A Delsarte–Yudin test of a set of 4 × 4 × 6 product states as a ground state of 1/(r² + 2) on ℂP⁷

N = 96 pure states of a system with 8 levels act as classical particles. Unit vectors x and y have the distance r = √(1 − |⟨x,y⟩|²). The energy E sums 1/(r² + 2) over all 4560 pairs, and E₀ is its minimum. The candidate is the products of one each of a qubit's 4 tetrahedral states, a qubit's 4 tetrahedral states and a qubit's 6 Pauli eigenstates.

Bounds are rounded outwards (lower ones down, upper ones up). Unlike other decimals, differences from a bound (also as percentages) use its printed value, and shares of the slack are rounded so that they add up.

Squared overlaps multiply. Within the factors they are 1 (×1), 1/3 (×3); 1 (×1), 1/3 (×3); 1 (×1), 1/2 (×4), 0 (×1).

With t = |⟨x,y⟩|², a pair has f(t) = 1/(3 − t). The zonal polynomials of ℂP⁷ are P₁ = (8t − 1)/7, P₂ = (45t² − 18t + 1)/28, P₃ = (220t³ − 165t² + 30t − 1)/84, … Decimals are calculated from unrounded values, and then rounded.
t | partners n | f | P₁ | P₂ | P₃
0 | 16 | 1/3 | −1/7 | 1/28 | −1/84
1/18 | 36 | 18/53 | −5/63 | 5/1008 | 569/244944
1/9 | 9 | 9/26 | −1/63 | −1/63 | 109/15309
1/6 | 24 | 6/17 | 1/21 | −3/112 | 47/9072
1/3 | 6 | 3/8 | 5/21 | 0 | −8/567
1/2 | 4 | 2/5 | 3/7 | 13/112 | 1/336
So E/N = ½ Σ n f = 16.49786. The candidate's structure factors S_k = 1 + Σ n P_k are S₁ = 0, S₂ = 10/7, S₃ = 572/567, so it's a 1-design. Any configuration's S_k are sums of squares, and for h = Σ c_k P_k,
2E/N = 96c₀ − h(1) + Σ n (f − h) + Σ_(k≥1) c_k S_k.
A bound needs h ≤ f and c₁, c₂, … ≥ 0.

In an ideal 2-design, the 95 partners would have Σt = 11, Σt² = 5/3. Radau quadrature puts them at 0 and the root of 33t − 5, with weights 22.4, 72.6. The divided differences of f at 0, 5/33, 5/33 are
order 0: 1/3, 33/94, 33/94
order 1: 11/94, 1089/8836
order 2: 363/8836
Newton's products expand as
t = 1/8 + (7/8) P₁
t(t − 5/33) = 7/792 + (287/1320) P₁ + (28/45) P₂
So h = 73867/212064 + (39347/353440) P₁ + (847/33135) P₂. The slack f − h = (363/8836)t(t − 5/33)²/(3 − t) is nonnegative on [0, 1). Hence E₀/N ≥ (96c₀ − h(1))/2 = (96 × 73867/212064 − 6431/13254)/2, and
16.4769 ≤ E₀/N ≤ 16.4979.

These bounds differ by 0.0210, which is 42% of the 0.0496 saved over random positions. Of the slack, 0.6% comes from t = 1/18, 0.1% from t = 1/9, under 0.1% from t = 1/6, 2.4% from t = 1/3, 9.6% from t = 1/2 and 87.3% from S₂. The candidate is not a ground state: numerical descent reaches a verified E/N ≤ 16.4772, which is below the candidate's E/N by 0.0207, or 99% of the gap. So 16.4769 ≤ E₀/N ≤ 16.4772.

Lower degrees give 16.468 (degree 1, contacts at 0.116).